Closed-form bounds for a C₂₁H₁₅ radical with four hexagons in the Hubbard model

The molecule is C₂₁H₁₅, with the SMILES [CH2]C(=C)c1cc2ccccc2c2cc3ccccc3cc12. Its 21 carbons, numbered in that order, have one π orbital each, and the 24 bonds are 1–2–3, 4–5–…–21, 2–4, 4–21, 6–11, 12–21 and 14–19. The Hamiltonian is H = −t Σ hᵢⱼ + U Σ nᵢ↑nᵢ↓, where hᵢⱼ = Σσ (c†ᵢσ cⱼσ + h.c.) hops along a bond. Here t = 1 and U = 12, so energies are in units of t.

We bracket E₀, the lowest energy of this finite lattice model with 21 π electrons, from the bond graph and its spectrum. Working figures are rounded, while bounds come from interval arithmetic.

Bounds are rounded outwards (lower ones down, upper ones up), and working figures to the nearest. Gaps and percentages come from the printed bounds.

The graph is bipartite, with the 11 atoms 1, 3, 4, 6, 8, 10, 12, 14, 16, 18 and 20 on one sublattice and 10 on the other, so by Lieb's theorem the ground state has spin 1/2. Its adjacency matrix A has one zero eigenvalue, and the others are ±x, where y = x² solves y¹⁰ − 24y⁹ + 241y⁸ − … + 98 = 0. So x = 2.52453, 2.18524, 1.95127, 1.63762, 1.34039, 1.29257, 1.16563, 0.93359, 0.69244 and 0.43014. Dropping the repulsion gives E₀ ≥ −2Σx ≥ −28.307.

Langer and Mattis's bound splits H − 63 by spin, into two copies of Tσ + 3Σsᵢ(nᵢσ − ½), where Tσ is one spin's hopping and sᵢ = 2nᵢ,−σ − 1 = ±1 is conserved. With s the diagonal matrix of those signs, each is at least −½tr√(A² + 9 − 3(As + sA)). Changing sign on one sublattice reverses only the last term, so by concavity it can be dropped:
E₀ ≥ 63 − tr√(A² + 9) ≈ 63 − 2(3.9209 + 3.7115 + 3.5788 + 3.4179 + 3.2858 + 3.2666 + 3.2185 + 3.1419 + 3.0789 + 3.0307) − 3 = −7.3030, and the certified bound is E₀ ≥ −7.303.

Counting closed walks avoids the eigenvalues. From tr A² = 48, Jensen's inequality gives E₀ ≥ 63 − 21√(16/7 + 9) ≥ −7.548. The graph has 24 bonds, 35 two-bond paths, 50 three-bond paths, eight three-armed stars and four 6-cycles, so tr A⁴ = 2×24 + 4×35 = 188 and tr A⁶ = 2×24 + 12×35 + 6×50 + 12×8 + 12×4 = 912. The Gauss rule with these moments of y = x² has nodes at the roots of 411y² − 2532y + 2108, 0.9924 and 5.1682, with weights 14.4959 and 6.5041. It can only overestimate √(y + 9), whose fourth derivative is negative, so E₀ ≥ −7.305, which recovers 99% of the 0.245 that Jensen lost.

For upper bounds, let the two spins fill the negative levels of −A with opposite staggered potentials ±Δ. At Δ = 5.8, with ω = √(x² + Δ²), each eigenvalue ±x contributes −x²/ω to the hopping energy and Δ/ω to the total staggered moment.

x | eigenvalues | ω | x²/ω | Δ/ω
2.52453 | 2 | 6.32560 | 1.00753 | 0.91691
2.18524 | 2 | 6.19801 | 0.77045 | 0.93578
1.95127 | 2 | 6.11943 | 0.62219 | 0.94780
1.63762 | 2 | 6.02676 | 0.44498 | 0.96237
1.34039 | 2 | 5.95287 | 0.30181 | 0.97432
1.29257 | 2 | 5.94228 | 0.28116 | 0.97606
1.16563 | 2 | 5.91597 | 0.22967 | 0.98040
0.93359 | 2 | 5.87466 | 0.14836 | 0.98729
0.69244 | 2 | 5.84119 | 0.08208 | 0.99295
0.43014 | 2 | 5.81593 | 0.03181 | 0.99726
0.00000 | 1 | 5.80000 | 0.00000 | 1.00000

The hopping energy is −7.84008, and the moment per atom is m = 0.968680. Each atom's double occupancy is (1 − mᵢ²)/4, and uneven moments only lower the total, so this spin-density wave's repulsion is at most 63(1 − m²) ≈ 3.88452, and E₀ ≤ −3.955. A self-consistent unrestricted determinant reaches −3.960, with |n↑ − n↓| = 0.99 (1, 3), 0.97 (5, 7, 8, 9, 10, 13, 15, 16, 17, 18, 20) and 0.96 (2, 4, 6, 11, 12, 14, 19, 21) on the atoms in brackets.

A product of singlets puts the six-electron ground state on the hexagons {6, 7, 8, 9, 10, 11} and {12, 13, 14, 19, 20, 21} (at most −1.3998 each) and the two-electron one on 2–3, 4–5, 15–16 and 17–18 (6 − √40 = −0.3246 each), and leaves one electron on atom 1. The other eight bonds average to zero, so E₀ ≤ −4.097.

With the product of singlets, −7.303 ≤ E₀ ≤ −4.097, a gap of 78% of that state's binding energy from separate atoms. Redoing the closed-form constructions at other U gives:

U | E₀ ≥ | ≤ spin-density wave | ≤ product of singlets | gap to the best of these
0.5 | −25.950 | −25.687 | −21.612 | 1.0%
1 | −23.866 | −23.077 | −19.448 | 3.4%
2 | −20.399 | −17.957 | −15.763 | 14%
4 | −15.491 | −10.967 | −10.651 | 41%
8 | −10.071 | −5.854 | −5.984 | 68%
16 | −5.680 | −2.981 | −3.105 | 83%